Temple's inequality for a quartic single well

(a) A particle on the line has H = −d²/dx² + V with V = x⁴ − x³/4 (ħ²/2m = 1). E₀ is its lowest energy. Enclose E₀ from the mean and variance of H in simple states, with a proved bound on the next level.
(b) As in (a), with V = x⁴ − x³.

Bounds are rounded outwards (lower ones down, upper ones up), ρ is rounded down, and energy variances are rounded up. Gaps and percentages come from the rounded numbers as printed.

(a) Let E₁ be the next level. The harmonic potential V₀ = 9x²/4 − 9x/40 has levels eₙ = (3/2)(2n + 1) − 9/1600. Since
  V − V₀ + 7/5 = x⁴ − x³/4 − 9x²/4 + 9x/40 + 7/5 = (x² − x/8 − 7/6)² + (1/35)(x − 7/6)² + 263x²/6720 ≥ 0
min–max gives E₁ ≥ 7191/1600 − 7/5 = 4951/1600.

If E₁ ≥ ρ, then (H − E₀)(H − ρ) ≥ 0, so a state of mean energy η < ρ and variance σ² gives Temple's bounds η − σ²/(ρ − η) ≤ E₀ ≤ η. Take ρ = 37/12.

For ψ = φ = e^(−3x²/4), (H − 1)ψ = (x⁴ − x³/4 − 9x²/4 + 1/2)φ. Averaging over the normalized φ², x is Gaussian with mean 0 and variance 1/3, so ⟨x²⟩ = 1/3, ⟨x³⟩ = 0, ⟨x⁴⟩ = 1/3, ⟨x⁵⟩ = 0, ⟨x⁶⟩ = 5/9, ⟨x⁷⟩ = 0 and ⟨x⁸⟩ = 35/27. Then
  (ψ, (H − 1)ψ) = ⟨x⁴ − x³/4 − 9x²/4 + 1/2⟩ = 1/3 − 3/4 + 1/2 = 1/12
  ‖(H − 1)ψ‖² = ⟨x⁸ − x⁷/2 − 71x⁶/16 + 9x⁵/8 + 97x⁴/16 − x³/4 − 9x²/4 + 1/4⟩ = 35/27 − 355/144 + 97/48 − 3/4 + 1/4 = 19/54
so η = 1 + 1/12 = 13/12 and σ² = 19/54 − (1/12)² = 149/432. Thus E₀ ≥ 13/12 − (149/432)/(37/12 − 13/12) = 787/864 > 0.910.

So 0.910 ≤ E₀ ≤ 1.084, a gap of 17% of the zero-point energy (1.05). Numerically (uncertified) E₀ ≈ 1.0518. On the same scale the lower bound misses it by 14%, and the upper by 3.1%. With the numerical E₁ ≈ 3.778 for ρ, this state would give about 0.9553 (uncertified).

(b) The harmonic potential V₀ = 16x²/9 − 8x/9 has levels eₙ = (4/3)(2n + 1) − 1/9. Since
  V − V₀ + 5/4 = x⁴ − x³ − 16x²/9 + 8x/9 + 5/4 = (x² − x/2 − 13/12)² + (5/36)(x − 7/10)² + 1/120 ≥ 0
min–max gives E₁ ≥ 35/9 − 5/4 = 95/36.

Take ρ = 13/5.

For ψ = φ = e^(−3(x − 1/3)²/4), (H − 1)ψ = (x⁴ − x³ − 9x²/4 + 3x/2 + 1/4)φ. Averaging over the normalized φ², x is Gaussian with mean 1/3 and variance 1/3, so ⟨x⟩ = 1/3, ⟨x²⟩ = 4/9, ⟨x³⟩ = 10/27, ⟨x⁴⟩ = 46/81, ⟨x⁵⟩ = 166/243, ⟨x⁶⟩ = 856/729, ⟨x⁷⟩ = 3844/2187 and ⟨x⁸⟩ = 21820/6561. Then
  (ψ, (H − 1)ψ) = ⟨x⁴ − x³ − 9x²/4 + 3x/2 + 1/4⟩ = 46/81 − 10/27 − 1 + 1/2 + 1/4 = −17/324
  ‖(H − 1)ψ‖² = ⟨x⁸ − 2x⁷ − 7x⁶/2 + 15x⁵/2 + 41x⁴/16 − 29x³/4 + 9x²/8 + 3x/4 + 1/16⟩ = 21820/6561 − 7688/2187 − 2996/729 + 415/81 + 943/648 − 145/54 + 1/2 + 1/4 + 1/16 = 42691/104976
so η = 1 − 17/324 = 307/324 and σ² = 42691/104976 − (17/324)² < 0.404. Thus E₀ ≥ 307/324 − 0.404/(13/5 − 307/324) > 0.703.

So 0.703 ≤ E₀ ≤ 0.948, a gap of 24% of the zero-point energy (1.01). Numerically (uncertified) E₀ ≈ 0.9053. On the same scale the lower bound misses it by 20%, and the upper by 4.2%. With the numerical E₁ ≈ 3.441 for ρ, this state would give about 0.7855 (uncertified).